Consistent marginals for the spin-½ Ising bond-alternating chain with a field along z

Each cell n ∈ ℤ has spins aₙ and bₙ of length ½ (ħ = 1), and

H = Σₙ [aˣₙbˣₙ − 0.25 (bˣₙaˣₙ₊₁ + aᶻₙ + bᶻₙ)].

Bound the ground-state energy per cell, e, by requiring a cluster's density matrix to look translation invariant.

Gaps and percentages come from the printed, rounded numbers, unless stated otherwise.

On the consecutive sites a₁, b₁, a₂, b₂, a₃ (written a₁…a₃), sharing each term equally among its copies gives

K = (1/2) (aˣ₁bˣ₁ + aˣ₂bˣ₂) − (1/8) (bˣ₁aˣ₂ + bˣ₂aˣ₃ + bᶻ₁ + bᶻ₂) − (1/12) (aᶻ₁ + aᶻ₂ + aᶻ₃),

whose translates add up to H. The sectors of K begin at −0.3844 for even parity of the number of steps down from all spins up and −0.369 for odd. So e ≥ −0.3844 (bounds are verified and rounded outwards). Averaged over translations, the true state has the same reduced density matrix (marginal) on a₁b₁a₂ and a₂b₂a₃, and minimizing ⟨K⟩ under that condition raises the bound to −0.3733. To see what matters, each row below requires one more operator to have the same mean on all its copies in the cluster. Each was picked for its gain and simplicity, from up to 13 tried at that step.

operator | copies' means in the previous optimal density matrix | e ≥ | part of the full gain so far | lost if only this row is dropped (from unrounded values)
aᶻₙ | 0.28, 0.25, 0.44 | −0.3756 | 79% | 69%
bˣₙaˣₙ₊₁ | 0.135, 0.185 | −0.3740 | 94% | 3%
aˣₙbˣₙ | −0.198, −0.190 | −0.3735 | 98% | 4%
aᶻₙbʸₙaʸₙ₊₁ | −0.022, −0.030 | −0.3733 | 100% | 1%

The multipliers of these conditions add terms that cancel between translates. Rounded, they give the certificate

K′ = 0.39 aˣ₁bˣ₁ + 0.61 aˣ₂bˣ₂ − 0.17 bˣ₁aˣ₂ − 0.08 bˣ₂aˣ₃ − 0.07 aᶻ₁ − 0.17 aᶻ₂ − 0.01 aᶻ₃ − 0.125 bᶻ₁ − 0.125 bᶻ₂ + 0.04 aᶻ₁bʸ₁aʸ₂ − 0.04 aᶻ₂bʸ₂aʸ₃.

The sectors of K′ begin at −0.37372 for even parity and −0.371 for odd. So e ≥ −0.3738. The last row's −0.3733 uses the multipliers before rounding, in a separate certificate.

Matrix-product states of bond dimension χ give e ≤ −0.3696 (χ = 2) and −0.3697 (χ = 4 to 32). The best product state found has −0.36250, so the correlation energy is about 0.00720. The table's three lower bounds impose no condition, equal means for the terms of H, and equal marginals. The gap from the third to −0.3697 is given relative to the correlation energy.

best cluster tried of each length | states | no condition | terms of H | marginals | gap | time
a₁b₁a₂ | 8 | −0.393 | −0.381 | −0.381 | 157% | 0.4 s
a₁…b₂ | 16 | −0.3787 | −0.3767 | −0.3767 | 97% | 0.02 s
a₁…a₃ | 32 | −0.3844 | −0.3735 | −0.3733 | 50% | 0.03 s
a₁…b₃ | 64 | −0.3751 | −0.3728 | −0.3728 | 43% | 0.04 s
a₁…a₄ | 128 | −0.381 | −0.3718 | −0.3716 | 26% | 0.1 s
a₁…b₄ | 256 | −0.3736 | −0.3715 | −0.3715 | 25% | 0.9 s

Hence −0.3715 ≤ e ≤ −0.3697. The lower bound comes from the marginals on a₁…b₄, by a separate certificate that is not printed. On a₁…b₄, operators outside H add nothing to the digits of −0.3715.

uncertified mean | optimum on 5 spins | on 8 | trial state
aˣₙbˣₙ | −0.195 | −0.196 | −0.196
bˣₙaˣₙ₊₁ | 0.155 | 0.150 | 0.147
aᶻₙ | 0.280 | 0.276 | 0.274
bᶻₙ | 0.278 | 0.276 | 0.274
aᶻₙbʸₙaʸₙ₊₁ | −0.022 | −0.017 | −0.014

The optimum has entropy 0.54 bits on a₁…a₃ but 0.92 on a₁b₁a₂, a drop that no translation-invariant state can have. On a₁…b₄ the drop is 0.69 bits.

With coefficient g on O = aᶻₙ + bᶻₙ, equal marginals within a₁…a₄ and freshly optimized trial states with χ ≤ 16 give:

g | e ≥ | e ≤ | product state | gap | ⟨O⟩ at the optimum | in the trial state
−0.125 | −0.325424 | −0.325403 | −0.325000 | 5.2% | 0.214 | 0.213
−0.25 | −0.3716 | −0.3697 | −0.36250 | 26% | 0.554 | 0.548
−0.375 | −0.45858 | −0.45823 | −0.42500 | 1.1% | 0.794 | 0.799
−0.5 | −0.563966 | −0.563902 | −0.512500 | 0.12% | 0.880 | 0.881
−0.75 | −0.793468 | −0.793461 | −0.750000 | 0.016% | 0.944 | 0.944